Building the Kantorovich potential of four electrons on 11 sites of a honeycomb lattice

A finite lattice model has four electrons, at most one per site. Along two unit vectors at 60°, the sites are A (3,0), B (2,1), C (4,1), D (2,2), E (3,2), F (1,3), G (3,3), H (1,4), J (2,4), K (0,5), L (0,6):

   A
  B   C
   D E
  F   G
   H J
  K
   L

The Coulomb pair energy 36/r is rounded to w = 36, 21, 18, 14, 12, 10, 10, 9, 8, 8, 7 at squared distances r² = 1, 3, 4, 7, 9, 12, 13, 16, 19, 21, 27. The mean occupations are ρ = A 0.2, B 0.2, C 0.2, D 0.2, E 0.2, F 0.2, G 0.2, H 0.6, J 0.4, K 0.8, L 0.8. A plan is a mixture of configurations (lists of occupied sites) with these means, and V is the least mean repulsion of any plan. No quantum state with these occupations has less.

The pair energies are
   B  C  D  E  F  G  H  J  K  L
A 36 21 21 18 14 12 10 10  8  7
B    18 36 21 21 14 14 12 10  8
C       21 36 14 21 12 14  9  8
D          36 36 21 21 18 14 10
E             21 36 18 21 12 10
F                18 36 21 21 14
G                   21 36 14 12
H                      36 36 21
J                         21 18
K                            36

Given any potential u on the sites, call a configuration's repulsion minus its sum of u its net energy. If c is the lowest of the 330 net energies, averaging gives V ≥ c + Σ u_i ρ_i. Start from the potential of ρ less the one unit of charge nearest the site (its own first), rounded: u = A 27, B 34, C 33, D 47, E 45, F 54, G 46, H 72, J 58, K 69, L 55. The lowest are AGHL, BGHL, with c = 83 − 27 − 46 − 72 − 55 = −117, so V ≥ −117 + 222.8 = 105.8.

If every lowest configuration has at most k electrons in a set S, but ρ(S) > k, raising u on S by δ gains δ(ρ(S) − k), until a fuller configuration ties. Each step scans many sets for an S with a large gain. It lists the configurations that are lowest, then one that ties with them soonest and its present net energy.
1. S = FHKL has ρ = 2.4 but gets 2 from AGHL, BGHL. CFHL has 3 there, at 105 − 33 − 54 − 72 − 55 = −109, so δ = 8. Now u = (27, 34, 33, 47, 45, 62, 46, 80, 58, 77, 63), c = −133, V ≥ 109.
2. S = ABDK has ρ = 1.4 but gets at most 1 from AGHL, BGHL, CFHL, CFKL, EFKL, FGKL. AFJK has 2 there, at 95 − 27 − 62 − 58 − 77 = −129, so δ = 4. Now u = (31, 38, 33, 51, 45, 62, 46, 80, 58, 81, 63), c = −137, V ≥ 110.6.
3. S = CHJ has ρ = 1.2 but gets at most 1 from AFJK, AFKL, AGHK, AGHL, AHKL, BGHL, BHKL, CFKL, DHKL, EFKL, FGKL. CHKL has 2 there, at 122 − 33 − 80 − 81 − 63 = −135, so δ = 2. Now u = (31, 38, 35, 51, 45, 62, 46, 82, 60, 81, 63), c = −139, V ≥ 111.
4. S = EJL has ρ = 1.4 but gets at most 1 from AFJK, AGHK, AGHL, AHKL, BGHL, BHKL, CFKL, CHKL, DHKL. DJKL has 2 there, at 117 − 51 − 60 − 81 − 63 = −138, so δ = 1. Now u = (31, 38, 35, 51, 46, 62, 46, 82, 61, 81, 64), c = −140, V ≥ 111.4.

The lowest configurations can now be mixed into ρ, and such a plan attains the bound:
probability | configuration | repulsion | sum of u
0.2 | AFJK | 14 + 10 + 8 + 21 + 21 + 21 = 95 | 235
0.2 | BGHL | 14 + 14 + 8 + 21 + 12 + 21 = 90 | 230
0.2 | CHKL | 12 + 9 + 8 + 36 + 21 + 36 = 122 | 262
0.2 | DJKL | 18 + 14 + 10 + 21 + 18 + 36 = 117 | 257
0.2 | EHKL | 18 + 12 + 10 + 36 + 21 + 36 = 133 | 273
Hence V = 0.2·95 + 0.2·90 + 0.2·122 + 0.2·117 + 0.2·133 = 111.4, which is 31.32 below the mean field, Σ_{i<j} w_ij ρ_i ρ_j = 142.72. Relative to that 31.32, the gap was 18% initially, 7.7% after step 1, 2.6% after step 2 and 1.3% after step 3.